An exotic atom with two τ⁻ and four K⁻ around a charge 8

Two τ⁻ and four K⁻, with masses rounded to 11/3 and 1, move in the continuum around a fixed point charge, with Coulomb forces alone: H = Σ (pᵢ²/(2mᵢ) − 8/rᵢ) + Σ 1/rᵢⱼ. The τ⁻ are spin-½ fermions. The K⁻ are bosons. Bound the lowest energy E.

Final and intermediate bounds are rounded outwards (lower ones down, upper ones up). Gaps come from the printed bounds.

1. No repulsion. The 1s orbitals have exponents 88/3 and 8 and energies −352/3 and −32, so E ≥ −2·(352/3) − 4·32 = −1088/3 ≥ −362.7.

2. Pair projections. By Cauchy–Schwarz, 1/rᵢⱼ is at least 1/⟨rᵢⱼ⟩ times the projector on both being in 1s. For 1s exponents a and b, ⟨r⟩ = 3/(2a) + 3/(2b) − (3a² + 7ab + 3b²)/(2(a + b)³). With lengths in units of 1/8:
τ⁻τ⁻: ⟨r⟩ = 35/(16·(11/3)) ≤ 0.5966, and 8/0.5966 ≥ 13.40
τ⁻K⁻: ⟨r⟩ = 3/(22/3) + 3/2 − (3·(11/3)² + 7·(11/3) + 3·1²)/(2·(14/3)³) ≤ 1.570, and 8/1.570 ≥ 5.09
K⁻K⁻: ⟨r⟩ = 35/16 ≤ 2.188, and 8/2.188 ≥ 3.65
Leaving 1s costs at least 88 for τ⁻ and 24 for K⁻. The projectors commute, so it's enough to list the extra energy by how many of each species stay in 1s:
(2, 4): 13.40 + 8·5.09 + 6·3.65 = 76.02
(2, 3): 24 + 13.40 + 6·5.09 + 3·3.65 = 78.89
(2, 2): 2·24 + 13.40 + 4·5.09 + 3.65 = 85.41
(2, 1): 3·24 + 13.40 + 2·5.09 = 95.58
(1, 4): 88 + 4·5.09 + 6·3.65 = 130.26
In all other cases the excitations alone cost more than the first row. The least is at (2, 4), so E ≥ −1088/3 + 76.02 = −42997/150 ≥ −286.7.

3. A trial state. The orbital e^(−ar) has ⟨p²⟩ = a² and ⟨1/r⟩ = a, and repels e^(−br) by ab(a² + 3ab + b²)/(a + b)³. Use e^(−28r) for τ⁻ and e^(−5r) for K⁻, with opposite spins for the two τ⁻.
τ⁻: 28²/(22/3) − 8·28 ≤ −117.0
K⁻: 5²/2 − 8·5 = −27.5
τ⁻τ⁻: ⟨1/r⟩ = 5·28/8 = 17.5
τ⁻K⁻: ⟨1/r⟩ = 28·5·(28² + 3·28·5 + 5²)/33³ ≤ 4.79
K⁻K⁻: ⟨1/r⟩ = 5·5/8 ≤ 3.13
E ≤ −2·117.0 − 4·27.5 + 17.5 + 8·4.79 + 6·3.13 = −269.4.

Result: −286.7 ≤ E ≤ −269.4. The gap is 18.5% of the trial energy's rise above step 1, 93.3. The trial orbitals correspond to charges of about 7.64 for τ⁻ and 5.00 for K⁻.

Second case. Two τ⁻ and four K⁻, with masses rounded to 11/3 and 1, move in the continuum around a fixed point charge, with Coulomb forces alone: H = Σ (pᵢ²/(2mᵢ) − 30/rᵢ) + Σ 1/rᵢⱼ.

1. No repulsion. The 1s orbitals have exponents 110 and 30 and energies −1650 and −450, so E ≥ −2·1650 − 4·450 = −5100.

2. Pair projections. With lengths in units of 1/30:
τ⁻τ⁻: ⟨r⟩ = 35/(16·(11/3)) ≤ 0.5966, and 30/0.5966 ≥ 50.28
τ⁻K⁻: ⟨r⟩ = 3/(22/3) + 3/2 − (3·(11/3)² + 7·(11/3) + 3·1²)/(2·(14/3)³) ≤ 1.570, and 30/1.570 ≥ 19.10
K⁻K⁻: ⟨r⟩ = 35/16 ≤ 2.188, and 30/2.188 ≥ 13.71
Leaving 1s costs at least 1237.5 for τ⁻ and 337.5 for K⁻.
(2, 4): 50.28 + 8·19.10 + 6·13.71 = 285.34
(2, 3): 337.5 + 50.28 + 6·19.10 + 3·13.71 = 543.51
(1, 4): 1237.5 + 4·19.10 + 6·13.71 = 1396.16
In all other cases the excitations alone cost more than the first row. The least is at (2, 4), so E ≥ −5100 + 285.34 ≥ −4814.7.

3. A trial state. Use e^(−108r) for τ⁻ and e^(−27r) for K⁻, with opposite spins for the two τ⁻.
τ⁻: 108²/(22/3) − 30·108 ≤ −1649.4
K⁻: 27²/2 − 30·27 = −445.5
τ⁻τ⁻: ⟨1/r⟩ = 5·108/8 = 67.5
τ⁻K⁻: ⟨1/r⟩ = 108·27·(108² + 3·108·27 + 27²)/135³ ≤ 25.06
K⁻K⁻: ⟨1/r⟩ = 5·27/8 ≤ 16.88
E ≤ −2·1649.4 − 4·445.5 + 67.5 + 8·25.06 + 6·16.88 ≤ −4711.5.

Result: −4814.7 ≤ E ≤ −4711.5. The gap is 26.6% of the trial energy's rise above step 1, 388.5. The trial orbitals correspond to charges of about 29.5 for τ⁻ and 27.0 for K⁻. Each particle outside 1s adds at least 258 in step 2, where (2, 3) is the cheapest of all cases, so their mean number in the ground state is at most 103.2/258 = 0.4.